Casimir bounds for Fe₇ as a sulfide-bridged trigonal prism with one end capped

Sites 1, 2, 3, 4 are Fe²⁺ (s = 2); sites 5, 6, 7 are Fe³⁺ (s = 5/2). H = Σ J Sᵢ·Sⱼ over 12 bonds (model values, cm⁻¹):
J = 400 on 5–6, 5–7, 6–7
J = 100 on 2–3, 2–4, 2–5, 3–4, 3–6, 4–7
J = 50 on 1–2, 1–3, 1–4
Bound E₀, the lowest of its 135,000 energies, by splitting H into solvable pieces.

Bounds are rounded outwards (lower ones down, upper ones up). Gaps, the slack and its shares come from the printed numbers.

If H is a sum of pieces, E₀ is at least the sum of their lowest eigenvalues. S(A) sums the spins on the sites A, so S(A)² = Σ s(s+1) + 2Σ Sᵢ·Sⱼ. Two such spins of sizes a and b, coupled to c (written a ⊗ b → c), have S(A)·S(B) = [c(c+1) − a(a+1) − b(b+1)]/2. Images are under the 6 symmetries generated by (3 4)(6 7) and (2 3)(5 6).

Minimizing each bond, E₀ ≥ −3×50×2×(2 + 1) − 3×100×2×(2 + 1) − 3×100×2×(5/2 + 1) − 3×400×(5/2)×(5/2 + 1) = −15300. That would need S₂·S(1,3,4,5) = −3×6 − 7 = −25, below its minimum −19.

A star is a site with some of its neighbours. A linear program shares the couplings among stars:
  50 S₂·S(1,3,4) ≥ −50×2×(6 + 1) = −700; likewise S₃·S(1,2,4) and S₄·S(1,2,3)
  100 S₅·S(2,6,7) ≥ −100×(5/2)×(7 + 1) = −2000; likewise S₆·S(3,5,7) and S₇·S(4,5,6)
  100 S₅·S(6,7) ≥ −100×(5/2)×(5 + 1) = −1500; likewise S₆·S(5,7) and S₇·S(5,6)
Pairs in several pieces get their full J: 2×50 = 100 on 2–3; 4×100 = 400 on 5–6 (and pairs equivalent by symmetry). So E₀ ≥ −3×700 − 3×2000 − 3×1500 = −12600. No weights do better: ⟨Sᵢ·Sⱼ⟩ = −4 on 1–2, 1–3, 1–4; −5 on 2–3, 2–4, 2–5, 3–4, 3–6, 4–7; −7.5 on 5–6, 5–7, 6–7 obeys all such inequalities at this energy. But it makes S(1,2,3,4)² = 24 + 2×(−3×4 − 3×5) = −30, below its minimum 0.

Adding triangles and tetrahedra:
  25 S(1,2,3,4)² ≥ 0
  25 S(2,3,4)² ≥ 0
  200 S(5,6,7)² ≥ 200×(1/2)×(3/2) = 150
  100 S₂·S₅ ≥ −100×2×(5/2 + 1) = −700; likewise S₃·S₆ and S₄·S₇
Pairs in several pieces get their full J: 2×50 = 100 on 2–3 (and pairs equivalent by symmetry). Subtract the squares' s(s+1) terms, 175×6 + 600×8.75 = 6300. So E₀ ≥ 150 − 3×700 − 6300 = −8250. Bicliques such as S(1,2)·S(3,4) gain nothing.

S(A)², S(B)² and S(A)·S(B) commute, so mixed pieces are solvable too, bonded or not:
  50 S₁·S(2,3,4) + 50 S(2,3,4)² is least at 2 ⊗ 1 → 1: 50×(−3) + 50×2 = −50
  100 S₅·S(2,6,7) + 25 S(2,6,7)² is least at 5/2 ⊗ 5 → 5/2: 100×(−15) + 25×30 = −750 [3 images]
  −50 S₂·S(6,7) + 16.5 S(6,7)² is least at 2 ⊗ 3 → 5: −50×6 + 16.5×12 = −102 [3 images]
  58.5 S(5,6,7)² ≥ 58.5×(1/2)×(3/2) = 43.875
Pairs in several pieces get their full J: 50 − 50 = 0 on 2–6; 117 + 2×100 + 50 + 33 = 400 on 5–6 (and pairs equivalent by symmetry). Subtract the squares' s(s+1) terms, 225×6 + 424.5×8.75 = 5064.375. So E₀ ≥ −50 − 3×750 − 3×102 + 43.875 − 5064.375 = −7626.5.

Any state's mean energy bounds E₀ from above. A collinear state with 3, 4, 5 down frustrates 1–2, 3–4, 6–7 and gives −2×2500 − 3×500 − 2×400 − 2×200 + 200 + 400 + 2500 = −4600. In a coupled state Sᵢ acts as gᵢS(A) (projection theorem), with g = 1 at first. Joining A to B adds the energy K times the product S(A)·S(B), where K = Σ J gᵢgⱼ over the bonds between them:
  Align S(3,7) to 9/2: g = 4/9 for s = 2 and 5/9 for s = 5/2.
  S(3,7) with S₄, 9/2 ⊗ 2 → 5/2: product (8.75 − 24.75 − 6)/2 = −11, K = 100×(4/9) + 100×(5/9) = 100, energy −1100; g scales by (24.75 − 11)/8.75 = 11/7 and −4/7.
  S(3,4,7) with S₆, 5/2 ⊗ 5/2 → 2: product (6 − 8.75 − 8.75)/2 = −5.75, K = 100×(44/63) + 400×(55/63) = 8800/21, energy −50600/21; g scales by 1/2 and 1/2.
  S(3,4,6,7) with S₅, 2 ⊗ 5/2 → 1/2: product (0.75 − 6 − 8.75)/2 = −7, K = 400×(1/2) + 400×(55/126) = 23600/63, energy −23600/9; g scales by (6 − 7)/0.75 = −4/3 and 7/3.
  S₂ with S(3…7), 2 ⊗ 1/2 → 3/2: product (3.75 − 6 − 0.75)/2 = −1.5, K = 100×(−88/189) + 100×(8/21) + 100×(7/3) = 42500/189, energy −21250/63; g scales by (6 − 1.5)/3.75 = 6/5 and −1/5.
  S₁ with S(2…7), 2 ⊗ 3/2 → 1/2: product (0.75 − 6 − 3.75)/2 = −4.5, K = 50×(6/5) + 50×(88/945) + 50×(−8/105) = 11500/189, energy −5750/21.
So E₀ ≤ −1100 − 50600/21 − 23600/9 − 21250/63 − 5750/21 = −47200/7, with S = 1/2.

method | certified E₀ | relative gap to −7302.6
12 bonds | ≥ −15300.0 | 110%
+ 49 stars | ≥ −12600.0 | 73%
+ 6 triangles and tetrahedra | ≥ −8250.0 | 13%
+ 6 bicliques | ≥ −8250.0 | 13%
8 pieces as above | ≥ −7626.5 | 4.4%
best mixed pieces found (<0.1 s) | ≥ −7625.1 | 4.4%
SDP, ⟨O†O⟩ ≥ 0 for O linear in the spins (6 moments, <0.1 s) | ≥ −8378.2 | 15%
SDP, O quadratic (56 moments, <0.1 s) | ≥ −7465.1 | 2.2%
collinear | ≤ −4600.0 | 37%
coupled | ≤ −6742.8 | 7.7%
matrix-product state (67 multiplets kept, S = 3/2, 0.6 s) | ≤ −7302.6 | 0

Uncertified ⟨Sᵢ·Sⱼ⟩, averaged over images, in the matrix-product state (coupled state in brackets): −0.59 (−1.83) on 1–2, −2.54 (−1.59) on 2–3, −5.32 (−4.54) on 2–5, −4.05 (−3.86) on 5–6. The last split's slack, −7302.6 + 7626.5 = 323.9, divides among its pieces by how far their means in that state (from unrounded correlations) exceed their minima:
piece | mean | minimum | share with images
50 S₁·S(2,3,4) + 50 S(2,3,4)² | 49 | −50 | 31%
100 S₅·S(2,6,7) + 25 S(2,6,7)² | −723 | −750 | 25%
58.5 S(5,6,7)² | 116 | 43.875 | 22%
−50 S₂·S(6,7) + 16.5 S(6,7)² | −78 | −102 | 22%